Lehmann's bounds on two ¹A₁ levels of BeHe₂⁶⁺ (isosceles triangle with apex angle 90°, R = 1.5 bohr)

Two electrons move in the continuum around fixed nuclei: He(1) and He(2) are each a distance R from Be, at an angle of 90°, where R = 1.5. In atomic units Ĥ = h₁ + h₂ + 1/r₁₂, with h = −∇²/2 − 2/r_He(1) − 4/r_Be − 2/r_He(2). Energies omit the nuclear repulsion, 2·8/1.5 + 4/2.1213 ≈ 12.552. The point group is C2v, with He(1) at (0, 1.06, −0.53), Be at (0, 0, 0.53) and He(2) at (0, −1.06, −0.53). In the sector ¹A₁ (totally symmetric), the levels are E₀ ≤ E₁ ≤ …, with each multiplet counted once. Enclose the lowest few together.

Energy bounds are rounded outwards (lower ones and ρ down, upper ones up), and certified gaps are rounded up. The height above E₀ and its percentage come from the printed bounds.

The states of h below −2.59 are counted by the eigenvalues above 1 of its Birman–Schwinger kernel. Expanding that in 1518 Sturmians, with a bound on the rest, shows that eigenvalue number 13 is at most 0.956, so there are only 12: 6×a₁ + 3×b₂ + 2×b₁ + a₂. Gaussian orbitals |i⟩ approximate those, and 2×b₁ + 6×a₁ + 4×b₂ + a₂ more, marked °, allow for correlation. Bounds on their residuals prove h ≥ Σ eᵢ|i⟩⟨i| − 2.59(1 − P), where P projects on all 25. These are the main ones used below, with their radius about the centre of charge, their mean inverse distance from each kind of centre (which shows where they sit) and their e:

orbital | √⟨r²⟩ | ⟨1/r_He(1)⟩ | ⟨1/r_Be⟩ | e
1a₁ | 0.669 | 0.68 | 3.98 | −10.686
2a₁ | 1.15 | 1.21 | 0.95 | −5.880
3a₁ | 1.5 | 0.62 | 1.06 | −4.033
4a₁ | 1.5 | 0.85 | 0.99 | −3.510
5a₁ | 1.7 | 0.69 | 0.70 | −3.255
6a₁ | 2.1 | 0.54 | 0.60 | −2.754
7a₁° | 1.9 | 0.94 | 0.80 | −2.130

Without repulsion a configuration has its bare energy, the sum of its e. A state with an electron outside P is only known to lie above −10.686 − 2.59 = −13.276, a ceiling on every bound from these orbitals. Bazley's projection restores part of the repulsion: by Cauchy–Schwarz, 1/r₁₂ is at least the operator that is (Q r₁₂ Q)⁻¹ on a set Q of configurations and 0 elsewhere, so that replacement lowers every level.

Alone in Q, a configuration is lifted by 1/⟨r₁₂⟩, which is less than its true ⟨1/r₁₂⟩, while the others stay at their bare energies. The lowest few are:

sector | configuration | bare | ⟨r₁₂⟩ | bare + 1/⟨r₁₂⟩ | ⟨1/r₁₂⟩
¹A₁ | (1a₁)² | −10.686 − 10.686 = −21.372 | 0.5508 | −19.56 | 2.49
¹A₁ | 1a₁ 2a₁ | −10.686 − 5.880 = −16.566 | 1.367 | −15.83 | 0.946
¹A₁ | 1a₁ 3a₁ | −10.686 − 4.033 = −14.719 | 1.268 | −13.93 | 1.07
¹A₁ | 1a₁ 4a₁ | −10.686 − 3.510 = −14.196 | 1.534 | −13.54 | 0.929
¹A₁ | 1a₁ 5a₁ | −10.686 − 3.255 = −13.941 | 1.820 | −13.39 | 0.708
¹A₁ | 1a₁ 6a₁ | −10.686 − 2.754 = −13.440 | 2.109 | −12.97 | 0.591
¹A₁ | 1a₁ 7a₁° | −10.686 − 2.130 = −12.816 | 1.905 | −12.29 | 0.772

That projection supplies a ρ ≤ Eₙ. Take the lowest n Ritz functions ψ of K correlated Gaussians, with upper bounds λ and residuals r = (Ĥ − λ)ψ. If their matrix of (Ĥ − x)(Ĥ − ρ) has k negative eigenvalues, then at least k levels lie between x and ρ, so Eₙ₋ₖ > x. That is Lehmann's bound. Even with half its kinetic energy, h is certified to stay above −21. So with T the electrons' kinetic energy and any s > 0, Ĥ + c ≥ (T + s)/2 for c = 42 + s/2. Dividing the product by Ĥ + c gives a weighted bound, in which (ρ + c)μ takes the place of ‖r‖² when x is near λ, for a certified μ ≥ 2⟨r|(T + s)⁻¹|r⟩. For comparison, "one by one" estimates the gap from applying that to single functions from the top down, each taking as its ρ the better of the result for the level above and Bazley's bound on it.

¹A₁ has 12·13/2 (a₁⊗a₁) + 7·8/2 (b₂⊗b₂) + 4·5/2 (b₁⊗b₁) + 2·3/2 (a₂⊗a₂) = 119 configurations. With Q made from the lowest orbitals:

orbitals | size of Q | E₀ ≥ | E₁ ≥ | E₂ ≥
1 | 1 | −19.557 | −16.566 | −14.719
2 | 3 | −19.526 | −15.812 | −14.719
3 | 4 | −19.525 | −15.807 | −14.719
4 | 5 | −19.523 | −15.806 | −14.719
6 | 10 | −19.504 | −15.799 | −14.196
9 | 20 | −19.468 | −15.762 | −13.902
12 | 31 | −19.461 | −15.755 | −13.897
18 | 67 | −19.394 | −15.741 | −13.837
25 | 119 | −19.252 | −15.699 | −13.806

Take n = 2, ρ = −13.806, s = 10 and c = 47. In brackets is each Ritz value's gap to its weighted lower bound, with both rounded outwards:

K | λ₀ | λ₁ | seconds
8 | −18.929 (1.484) | −15.557 (2.815) | 0.4
16 | −19.025 (0.235) | −15.632 (0.959) | 0.8
32 | −19.038 (0.029) | −15.658 (0.203) | 1.9
64 | −19.0399 (0.0038) | −15.663 (0.022) | 5.8
128 | −19.04019 (0.00031) | −15.6639 (0.0023) | 19
256 | −19.040212 (0.000042) | −15.66400 (0.00025) | 70

At K = 256, the certified gaps compare with the estimates from the matrix's diagonal alone:

level | ‖r‖²/(ρ − λ) | unweighted gap | μ(ρ + c)/(ρ − λ) | weighted gap | one by one
E₀ | 1.36/5.234212 ≈ 0.26 | 0.27 | 6.43×10⁻⁶·33.194/5.234212 ≈ 4.1×10⁻⁵ | 0.000042 | 6.0×10⁻⁵
E₁ | 1.06/1.85800 ≈ 0.57 | 0.58 | 1.35×10⁻⁵·33.194/1.85800 ≈ 0.00024 | 0.00025 | 0.00024

level | leading configurations (uncertified) | best enclosure | height above E₀
E₀ | (1a₁)² 98% | [−19.040254, −19.040212] | —
E₁ | 1a₁ 2a₁ 96% | [−15.66425, −15.66400] | [3.375962, 3.376254] (±0.0043%)